Kerr modes with hopping on a triangle

The a are boson annihilation operators, with no limit on the numbers n = a†a. Enclose the lowest eigenvalue E₀ of
  (a) H = −8a₁†a₁ + 6a₂†a₂ + 6a₃†a₃ + 2a₁†²a₁² + a₂†²a₂² + a₃†²a₃² − (3a₂†a₁ + 3a₃†a₁ + 2a₁² + a₃†a₂ + 3a₂² + 3a₃² + h.c.)
  (b) H = 2a₁†²a₁² + 2a₂†²a₂² + 2a₃†²a₃² − (a₂†a₁ + a₃†a₁ + 12a₁² + a₃†a₂ + 12a₂² + 12a₃² + h.c.)
  (c) H = −4a₁†a₁ − 4a₂†a₂ + 6a₃†a₃ + a₁†²a₁² + a₂†²a₂² + a₃†²a₃² − (4a₂†a₁ + 4a₃†a₁ + 3a₁² + 4a₃†a₂ + 3a₂² + 3a₃² + h.c.)
  (d) H = 4a₁†a₁ + 4a₂†a₂ + 4a₃†a₃ + a₁†²a₁² + 3a₂†²a₂² + a₃†²a₃² − (a₂†a₁ + 4a₃†a₁ + 8a₁² + a₃†a₂ + 12a₂² + 8a₃² + h.c.)

Bounds are rounded outwards (lower ones down, upper ones up). Percentages come from the rounded numbers as printed.

(a) With |A|² = A†A, put each term that changes the n's into a square:
  (1/5)|3a₁ − 5a₂|² = (9/5)a₁†a₁ + 5a₂†a₂ − (3a₂†a₁ + h.c.)
  (1/5)|3a₁ − 5a₃|² = (9/5)a₁†a₁ + 5a₃†a₃ − (3a₃†a₁ + h.c.)
  |a₂ − a₃|² = a₂†a₂ + a₃†a₃ − (a₃†a₂ + h.c.)
  (1/2)|−4 + a₁²|² = 8 + (1/2)a₁†²a₁² − (2a₁² + h.c.)
  |−3 + a₂²|² = 9 + a₂†²a₂² − (3a₂² + h.c.)
  |−3 + a₃²|² = 9 + a₃†²a₃² − (3a₃² + h.c.)
Since a†²a² = n(n − 1), what is left is −26 and a function of each whole number n:
  (3/2)n₁(n₁ − 1) − (58/5)n₁ ≥ −142/5, at n₁ = 4
  nothing on site 2
  nothing on site 3
The squares are nonnegative, so adding all this gives E₀ ≥ −272/5 = −54.4.

For an upper bound, take coherent states with α = (2, 1.5, 1.5), which replace each a and a† by its α. Then ⟨H⟩ = −8·4 + 6·2.25 + 6·2.25 + 2·16 + 5.0625 + 5.0625 − 6·3 − 6·3 − 4·4 − 2·2.25 − 6·2.25 − 6·2.25 = −46.375.

Hence −54.4 ≤ E₀ ≤ −46.375, a gap of 17% of the trial energy's depth below the vacuum (at 0).

(b) Take
  |a₁ − a₂|² = a₁†a₁ + a₂†a₂ − (a₂†a₁ + h.c.)
  |a₁ − a₃|² = a₁†a₁ + a₃†a₃ − (a₃†a₁ + h.c.)
  |a₂ − a₃|² = a₂†a₂ + a₃†a₃ − (a₃†a₂ + h.c.)
  (12/7)|−7 + a₁²|² = 84 + (12/7)a₁†²a₁² − (12a₁² + h.c.)
  (12/7)|−7 + a₂²|² = 84 + (12/7)a₂†²a₂² − (12a₂² + h.c.)
  (12/7)|−7 + a₃²|² = 84 + (12/7)a₃†²a₃² − (12a₃² + h.c.)
What is left is −252 and
  (2/7)n₁(n₁ − 1) − 2n₁ ≥ −32/7, at n₁ = 4
  (2/7)n₂(n₂ − 1) − 2n₂ ≥ −32/7, at n₂ = 4
  (2/7)n₃(n₃ − 1) − 2n₃ ≥ −32/7, at n₃ = 4
So E₀ ≥ −1860/7 ≥ −265.7143.

For an upper bound, take coherent states with α = (2.5, 2.5, 2.5). Then ⟨H⟩ = 2·39.0625 + 2·39.0625 + 2·39.0625 − 2·6.25 − 2·6.25 − 24·6.25 − 2·6.25 − 24·6.25 − 24·6.25 = −253.125.

Hence −265.7143 ≤ E₀ ≤ −253.125, a gap of 5.0% of the trial energy's depth below the vacuum (at 0).

(c) Take
  4|a₁ − a₂|² = 4a₁†a₁ + 4a₂†a₂ − (4a₂†a₁ + h.c.)
  (1/3)|3a₁ − 4a₃|² = 3a₁†a₁ + (16/3)a₃†a₃ − (4a₃†a₁ + h.c.)
  (1/3)|3a₂ − 4a₃|² = 3a₂†a₂ + (16/3)a₃†a₃ − (4a₃†a₂ + h.c.)
  (3/8)|−8 + a₁²|² = 24 + (3/8)a₁†²a₁² − (3a₁² + h.c.)
  (3/8)|−8 + a₂²|² = 24 + (3/8)a₂†²a₂² − (3a₂² + h.c.)
  (3/5)|−5 + a₃²|² = 15 + (3/5)a₃†²a₃² − (3a₃² + h.c.)
What is left is −63 and
  (5/8)n₁(n₁ − 1) − 11n₁ ≥ −54, at n₁ = 9
  (5/8)n₂(n₂ − 1) − 11n₂ ≥ −54, at n₂ = 9
  (2/5)n₃(n₃ − 1) − (14/3)n₃ ≥ −16, at n₃ = 6
So E₀ ≥ −187.

For an upper bound, take coherent states with α = (3, 3, 2.5). Then ⟨H⟩ = −4·9 − 4·9 + 6·6.25 + 81 + 81 + 39.0625 − 8·9 − 8·7.5 − 6·9 − 8·7.5 − 6·9 − 6·6.25 = −170.9375.

Hence −187 ≤ E₀ ≤ −170.9375, a gap of 9.4% of the trial energy's depth below the vacuum (at 0).

(d) Take
  (1/2)|a₁ − 2a₂|² = (1/2)a₁†a₁ + 2a₂†a₂ − (a₂†a₁ + h.c.)
  4|a₁ − a₃|² = 4a₁†a₁ + 4a₃†a₃ − (4a₃†a₁ + h.c.)
  (1/2)|2a₂ − a₃|² = 2a₂†a₂ + (1/2)a₃†a₃ − (a₃†a₂ + h.c.)
  (8/9)|−9 + a₁²|² = 72 + (8/9)a₁†²a₁² − (8a₁² + h.c.)
  3|−4 + a₂²|² = 48 + 3a₂†²a₂² − (12a₂² + h.c.)
  (8/9)|−9 + a₃²|² = 72 + (8/9)a₃†²a₃² − (8a₃² + h.c.)
What is left is −192 and
  (1/9)n₁(n₁ − 1) − (1/2)n₁ ≥ −5/6, at n₁ = 3
  nothing on site 2
  (1/9)n₃(n₃ − 1) − (1/2)n₃ ≥ −5/6, at n₃ = 3
So E₀ ≥ −581/3 ≥ −193.6667.

For an upper bound, take coherent states with α = (3, 2, 3). Then ⟨H⟩ = 4·9 + 4·4 + 4·9 + 81 + 3·16 + 81 − 2·6 − 8·9 − 16·9 − 2·6 − 24·4 − 16·9 = −182.

Hence −193.6667 ≤ E₀ ≤ −182, a gap of 6.4% of the trial energy's depth below the vacuum (at 0).